A donor and its image at an impenetrable interface

Let r₁ and r₂ be the distances from z = −3 and z = 3 on the axis. An electron is kept to z > 0, with ψ = 0 on the boundary and H = −½∇² + 0.25/r₁ − 1/r₂ (its own image is neglected), in effective atomic units. Enclose E, the lowest level with L_z = 0, in the 3D continuum.

Bounds are rounded outwards (lower ones down, upper ones up), as are the least and greatest ratios before they are added. Gaps come from the printed numbers.

Removing the wall and the repulsion gives E ≥ −1/2.

With ξ, η = (r₁ ± r₂)/6 and ψ = f(ξ)g(η), 2r₁r₂(H − ε)ψ/ψ = α(ξ) + β(η), where
  αf = (1 − ξ²)f″ − 2ξf′ − (18εξ² + 4.5ξ)f,
  βg = (η² − 1)g″ + 2ηg′ + (18εη² − 7.5η)g.
For positive f and g that vanish at the wall, min α + min β ≥ 0 proves E ≥ ε, and max α + max β ≤ 0 proves E ≤ ε, since (H − ε)ψ/ψ then has one sign (Barta). Write ε = −p²/18. Put t = (ξ − 1)/(ξ + 1) in f and η = 1 − t in g, with derivatives in t from now on. The form f = e^(−pξ)(ξ + 1)^σ u(t), with σ = 2.25/p − 1, keeps α bounded. When a quotient's numerator and denominator are expanded in t^j(1 − t)^(n − j), it is a weighted mean of the ratios of their coefficients.

At p = 2.87:
  82369αu = −(82369t − 164738t² + 82369t³)u″ − (82369 − 1145922.12t + 117957t²)u′ + (798396.7761 − 3844t)u,
  u = 120 + t,
  α = (95725244.132 + 1483038.8961t − 121801t²)/[82369(120 + t)],
  with ratios 95725244.132/9884280 ≈ 9.685, 192933527.1601/19850929 ≈ 9.719, 97086482.0281/9966649 ≈ 9.741.
  βg = −(2t − t²)g″ − (2 − 2t)g′ − (15.7369 − 23.9738t + 8.2369t²)g, and a finite β needs g″(1) = 0,
  g = (1 − t)(29 − 59t + 70t² − 53t³ + 29t⁴ − 10t⁵ + 2t⁶) = 29 − 88t + 129t² − 123t³ + 82t⁴ − 39t⁵ + 12t⁶ − 2t⁷,
  β = (−280.3701 + 591.7173t − 798.9073t² + 854.1988t³ − 857.5645t⁴ + 701.1649t⁵ − 398.0819t⁶ + 130.3166t⁷ − 16.4738t⁸)/(29 − 59t + 70t² − 53t³ + 29t⁴ − 10t⁵ + 2t⁶),
  with ratios −280.3701/29 ≈ −9.668, −1651.2435/173 ≈ −9.545, −4507.249/469 ≈ −9.610, −7213.9073/752 ≈ −9.593, −7485.9815/779 ≈ −9.610, −5155.8712/535 ≈ −9.637, −2305.8952/239 ≈ −9.648, −616/64 ≈ −9.625, −74/8 ≈ −9.250.
Since 9.68 − 9.67 > 0, E ≥ −0.4577.

At p = 2.83:
  80089αu = −(80089t − 160178t² + 80089t³)u″ − (80089 − 1099613.48t + 112917t²)u′ + (750742.0321 − 3364t)u,
  u = 1,
  α = (750742.0321 − 3364t)/80089,
  with ratios 750742.0321/80089 ≈ 9.3738, 747378.0321/80089 ≈ 9.3318.
  βg = −(2t − t²)g″ − (2 − 2t)g′ − (15.5089 − 23.5178t + 8.0089t²)g,
  g = (1 − t)(36 − 74t + 91t² − 74t³ + 45t⁴ − 18t⁵ + 4t⁶) = 36 − 110t + 165t² − 165t³ + 119t⁴ − 63t⁵ + 22t⁶ − 4t⁷,
  β = (−338.3204 + 674.2994t − 799.9475t² + 732.437t³ − 785.0276t⁴ + 838.1198t⁵ − 621.7565t⁶ + 238.2314t⁷ − 32.0356t⁸)/(36 − 74t + 91t² − 74t³ + 45t⁴ − 18t⁵ + 4t⁶),
  with ratios −338.3204/36 ≈ −9.3978, −2032.2638/214 ≈ −9.4966, −5552.8229/581 ≈ −9.5574, −8852.903/934 ≈ −9.4785, −9204.0041/970 ≈ −9.4887, −6322.034/668 ≈ −9.4641, −2805.089/299 ≈ −9.3816, −755/80 ≈ −9.4375, −94/10 ≈ −9.4000.
Since 9.374 − 9.381 < 0, E ≤ −0.4449.

Polynomials fitted to flatten α and β do better, and are checked exactly. Numerical solutions guide the fits and each ε. The ranges are taken at ε ≈ E, and gaps are relative to the free level's binding 1/2 for charge 1. Degree 2 was dropped as too coarse.
degree | range of α | range of β | lower | upper | relative gap | seconds
3 | 4.0e-6 | 2.8 | −0.67 | −0.34 | 0.66 | 0.2
4 | 3.1e-7 | 1.8 | −0.60 | −0.38 | 0.44 | 0.2
6 | 2.3e-9 | 0.077 | −0.4555 | −0.4487 | 0.014 | 0.1
8 | 2.8e-11 | 0.0021 | −0.45194 | −0.45174 | 4.0e-4 | 0.2
11 | 6.8e-14 | 1.2e-5 | −0.4518419 | −0.4518407 | 2.4e-6 | 0.2
15 | 7.4e-15 | 1.6e-8 | −0.4518413033 | −0.4518413018 | 3.0e-9 | 0.3
α and β approach the separation constants 9.545 and −9.545 (uncertified).

Varying the nucleus's z:
nucleus's z | lower | upper
2.1 | −0.41132 | −0.41131
2.7 | −0.44293 | −0.44292
3 | −0.45185 | −0.45184
4.2 | −0.46944 | −0.46943